Density-matrix bounds for H₂PCN along its umbrella motion at P, (4e, 4o)

The model geometry is Cs, with these bond lengths in Å: C–N 1.16; C–P 1.79; each P–H 1.38. Angles: N–C–P 180°, H1–P–C 97°, H1–P–H2 97°. The three bonds of P make equal angles θ with a plane through it, and are tilted rigidly, at fixed azimuths, to θ = 0°, 10°, 15°, 20°, 25°, 30° and 40°. At each point H is the Coulomb Hamiltonian of 4 electrons in the 4 natural orbitals of a ¹A′ CASSCF/cc-pVDZ solution, with 13 inner orbitals (11 a′, 2 a″) kept full. This finite model is defined by its integrals in double precision, and its lower bounds say nothing about the continuum.

Orbitals at 30° (Cs labels; main atomic weights):
1 (a′): π(C–N); N 2p 54%, C 2p 46%
2 (a″): π(C–N); N 2p 51%, C 2p 48%
3 (a″): π*(C–N); C 2p 50%, N 2p 48%
4 (a′): π*(C–N); C 2p 51%, N 2p 46%

E(θ) is H's lowest singlet eigenvalue, in millihartree (mEh) from −434.203 hartree. The correlation energy will mean its depth below the restricted Hartree–Fock solution of H that is reached from Φ, the closed-shell determinant of these orbitals with most weight in that state. How do the lower bounds hold up along this path, and do MP2 or coupled cluster fall below them?

Energy bounds are rounded outwards (lower ones down, upper ones up), and MP2, CCSD and CCSD(T) energies towards E. The bounds' gaps, and the percentages that follow, come from the printed numbers.

⟨H⟩ is linear in the one- and two-electron density matrices (the moments), so its minimum under conditions that every state obeys is a lower bound, here certified in interval arithmetic. The minimizing moments are called the optimum. With annihilators a, occupations n = a†a and their total N, ⟨B†B⟩ ≥ 0 for any linear combination B of monomials aa (D), a†a† (Q) or a†a (G). For aaa (T1) or a†aa (T2), the three-electron terms cancel in ⟨B†B + BB†⟩ ≥ 0. The moments are spin-invariant, and obey the sum rules ⟨X(N − 4)⟩ = ⟨XS_z⟩ = 0 for X = 1 or a†a.

Full CI gives the trial state Ψ (¹A′), which is numerically exact, so the gaps below are the lower bounds' own slack.
θ | natural occupations | weight of Φ | correlation energy | E ≤
0° | 1.94 1.93 0.07 0.06 | 0.94 | 82.0 | −20.382
10° | 1.94 1.93 0.07 0.06 | 0.94 | 82.8 | −36.787
15° | 1.94 1.93 0.07 0.06 | 0.94 | 83.2 | −52.236
20° | 1.94 1.93 0.07 0.06 | 0.94 | 83.4 | −67.126
25° | 1.94 1.93 0.07 0.06 | 0.94 | 83.3 | −78.185
30° | 1.94 1.93 0.07 0.06 | 0.94 | 83.2 | −83.075
40° | 1.94 1.94 0.06 0.06 | 0.94 | 82.4 | −67.873

Lower bounds, with each gap as a share of the correlation energy:
θ | DQ | DQG | DQG+T1 | DQG+T1+T2
0° | −246 (275%) | −23.10 (3.3%) | −22.341 (2.4%) | −21.157 (0.95%)
10° | −264 (274%) | −39.54 (3.3%) | −38.768 (2.4%) | −37.584 (0.96%)
15° | −280 (274%) | −55.01 (3.3%) | −54.234 (2.4%) | −53.046 (0.97%)
20° | −295 (273%) | −69.91 (3.3%) | −69.14 (2.4%) | −67.945 (0.98%)
25° | −306 (273%) | −80.96 (3.3%) | −80.20 (2.4%) | −79.007 (0.99%)
30° | −311 (274%) | −85.83 (3.3%) | −85.09 (2.4%) | −83.894 (0.98%)
40° | −293 (273%) | −70.57 (3.3%) | −69.840 (2.4%) | −68.673 (0.97%)
mean seconds | 0.01 | 0.02 | 0.02 | 0.04

Next is the DQG optimum, uncertified. An eigenvalue is the least value of a condition's mean square over B with coefficients of norm 1 (– if above −10⁻⁵).
θ | DQG gap | largest difference from Ψ's occupations | T1 eigenvalue | T2 eigenvalue | gap closed by T1
0° | 2.718 | 0.0057 | −0.0015 | −0.0030 | 28%
10° | 2.753 | 0.0058 | −0.0015 | −0.0029 | 28%
15° | 2.774 | 0.0058 | −0.0015 | −0.0028 | 28%
20° | 2.784 | 0.0057 | −0.0014 | −0.0027 | 28%
25° | 2.775 | 0.0057 | −0.0014 | −0.0026 | 27%
30° | 2.755 | 0.0056 | −0.0014 | −0.0026 | 27%
40° | 2.697 | 0.0054 | −0.0013 | −0.0024 | 27%

At 0°, Ψ has the leading weights |2200⟩ 0.938, |1111⟩ 0.023, |2020⟩ 0.020 (digits are occupations of that point's natural orbitals, in order). The DQG optimum violates T1, for example on orbitals 1 [π(C–N)], 2 [in-plane π(C–N)], 3 [in-plane π*(C–N)] and 4 [π*(C–N)]. Take B₁ = a₃↓a₃↑a₁↑ and B₂ = a₄↑a₃↑a₂↓ (braces are anticommutators).
rounded mean of | Ψ | DQG
{B₁†, B₁} = n₁↑n₃↑n₃↓ + (1−n₁↑)(1−n₃↑)(1−n₃↓) = 1 − n₁↑ − n₃↑ − n₃↓ + n₁↑n₃↑ + n₁↑n₃↓ + n₃↑n₃↓ | 0.0361 | 0.0407
{B₂†, B₂} = n₂↓n₃↑n₄↑ + (1−n₂↓)(1−n₃↑)(1−n₄↑) | 0.0067 | 0.0062
{B₁†, B₂} = [n₃↑ + (1−n₃↑)]a†₁↑a†₃↓a₄↑a₂↓ = a†₁↑a†₃↓a₄↑a₂↓ | 0.0155 | 0.0173
In the last column the cross term's size exceeds the Cauchy–Schwarz limit √(0.0407×0.0062) = 0.0159. For B = B₁ − 2B₂, ⟨B†B + BB†⟩ = 0.0407 + 4×0.0062 − 4×0.0173 = −0.0037, against 0.0009 in Ψ. Alone, this 2×2 block, the better of two tried, gives E ≥ −22.69, closing 15% of the gap.

At 20°, where the DQG gap is largest in mEh, Ψ has the leading weights |2200⟩ 0.937, |1111⟩ 0.024, |2020⟩ 0.019. The DQG optimum violates T1, for example on orbitals 1, 2 [π(C–N)] and 3, 4 [π*(C–N)]. Take B₁ = a₃↓a₃↑a₁↑ and B₂ = a₄↑a₃↑a₂↓.
rounded mean of | Ψ | DQG
{B₁†, B₁} = n₁↑n₃↑n₃↓ + (1−n₁↑)(1−n₃↑)(1−n₃↓) = 1 − n₁↑ − n₃↑ − n₃↓ + n₁↑n₃↑ + n₁↑n₃↓ + n₃↑n₃↓ | 0.0370 | 0.0417
{B₂†, B₂} = n₂↓n₃↑n₄↑ + (1−n₂↓)(1−n₃↑)(1−n₄↑) | 0.0067 | 0.0062
{B₁†, B₂} = [n₃↑ + (1−n₃↑)]a†₁↑a†₃↓a₄↑a₂↓ = a†₁↑a†₃↓a₄↑a₂↓ | −0.0157 | −0.0175
In the last column the cross term's size exceeds the Cauchy–Schwarz limit √(0.0417×0.0062) = 0.0161. For B = B₁ + 2B₂, ⟨B†B + BB†⟩ = 0.0417 + 4×0.0062 − 4×0.0175 = −0.0035, against 0.0010 in Ψ. Alone, this 2×2 block gives E ≥ −69.50, closing 15% of the gap.

That optimum also violates T2, for example on orbitals 1, 2 [π(C–N)] and 3, 4 [π*(C–N)]. Take B₁ = a†₁↓a₂↓a₂↑ and B₂ = a†₄↓a₃↑a₂↓.
rounded mean of | Ψ | DQG
{B₁†, B₁} = (1−n₁↓)n₂↑n₂↓ + n₁↓(1−n₂↑)(1−n₂↓) = n₁↓ − n₁↓n₂↑ − n₁↓n₂↓ + n₂↑n₂↓ | 0.0377 | 0.0418
{B₂†, B₂} = n₂↓n₃↑(1−n₄↓) + (1−n₂↓)(1−n₃↑)n₄↓ | 0.0074 | 0.0062
{B₁†, B₂} = −[n₂↓ + (1−n₂↓)]a†₂↑a†₄↓a₃↑a₁↓ = −a†₂↑a†₄↓a₃↑a₁↓ | 0.0157 | 0.0175
In the last column the cross term's size exceeds the Cauchy–Schwarz limit √(0.0418×0.0062) = 0.0161. For B = B₁ − 2B₂, ⟨B†B + BB†⟩ = 0.0418 + 4×0.0062 − 4×0.0175 = −0.0034, against 0.0045 in Ψ. Alone, this 2×2 block gives E ≥ −69.81, closing 3.6% of the gap.

At 30°, Ψ has the leading weights |2200⟩ 0.937, |1111⟩ 0.024, |2020⟩ 0.019. The DQG optimum violates T1, for example on orbitals 1, 2 [π(C–N)] and 3, 4 [π*(C–N)]. Take B₁ = a₃↓a₃↑a₁↑ and B₂ = a₄↑a₃↑a₂↓.
rounded mean of | Ψ | DQG
{B₁†, B₁} = n₁↑n₃↑n₃↓ + (1−n₁↑)(1−n₃↑)(1−n₃↓) = 1 − n₁↑ − n₃↑ − n₃↓ + n₁↑n₃↑ + n₁↑n₃↓ + n₃↑n₃↓ | 0.0367 | 0.0413
{B₂†, B₂} = n₂↓n₃↑n₄↑ + (1−n₂↓)(1−n₃↑)(1−n₄↑) | 0.0067 | 0.0063
{B₁†, B₂} = [n₃↑ + (1−n₃↑)]a†₁↑a†₃↓a₄↑a₂↓ = a†₁↑a†₃↓a₄↑a₂↓ | −0.0157 | −0.0174
For B = B₁ + 2B₂, the last column gives ⟨B†B + BB†⟩ = 0.0413 + 4×0.0063 − 4×0.0174 = −0.0031, against 0.0007 in Ψ. Alone, this 2×2 block gives E ≥ −85.44, closing 14% of the gap.

That optimum also violates T2, for example on orbitals 1, 2 [π(C–N)] and 3, 4 [π*(C–N)]. Take B₁ = a†₁↓a₂↓a₂↑ and B₂ = a†₄↓a₃↑a₂↓.
rounded mean of | Ψ | DQG
{B₁†, B₁} = (1−n₁↓)n₂↑n₂↓ + n₁↓(1−n₂↑)(1−n₂↓) = n₁↓ − n₁↓n₂↑ − n₁↓n₂↓ + n₂↑n₂↓ | 0.0373 | 0.0414
{B₂†, B₂} = n₂↓n₃↑(1−n₄↓) + (1−n₂↓)(1−n₃↑)n₄↓ | 0.0074 | 0.0063
{B₁†, B₂} = −[n₂↓ + (1−n₂↓)]a†₂↑a†₄↓a₃↑a₁↓ = −a†₂↑a†₄↓a₃↑a₁↓ | 0.0157 | 0.0174
In the last column the cross term's size exceeds the Cauchy–Schwarz limit √(0.0414×0.0063) = 0.0161. For B = B₁ − 2B₂, ⟨B†B + BB†⟩ = 0.0414 + 4×0.0063 − 4×0.0174 = −0.0030, against 0.0041 in Ψ. Alone, this 2×2 block gives E ≥ −85.74, closing 3.3% of the gap.

MP2, CCSD (iterated from the CISD amplitudes) and CCSD(T) are floating-point values for the same H, on the restricted Hartree–Fock solution that Φ relaxes to.
θ | HOMO–LUMO gap (hartree) | MP2 | CCSD | CCSD(T)
0° | 0.77 | −7.5 | −19.41 | −19.46
10° | 0.77 | −23.8 | −35.81 | −35.85
15° | 0.77 | −39.3 | −51.26 | −51.28
20° | 0.78 | −54.2 | −66.15 | −66.16
25° | 0.78 | −65.3 | −77.21 | −77.22
30° | 0.78 | −70.3 | −82.12 | −82.12
40° | 0.79 | −55.2 | −66.95 | −66.95
All the values shown lie above the upper bounds, and so above E.

One point's lower bound and another's upper bound enclose E(0°) − E(30°), which the trial energies put at 62.693.
conditions | at least | at most | width over that
DQG | −23.10 − (−83.075) = 59.975 | −20.382 − (−85.83) = 65.448 | 8.7%
DQG+T1 | −22.341 − (−83.075) = 60.734 | −20.382 − (−85.09) = 64.708 | 6.3%
DQG+T1+T2 | −21.157 − (−83.075) = 61.918 | −20.382 − (−83.894) = 63.512 | 2.5%
DQG proves that 30° is the lowest of these points in this orbital space, whereas DQ cannot rule out 0°, 10°, 15°, 20°, 25° or 40°.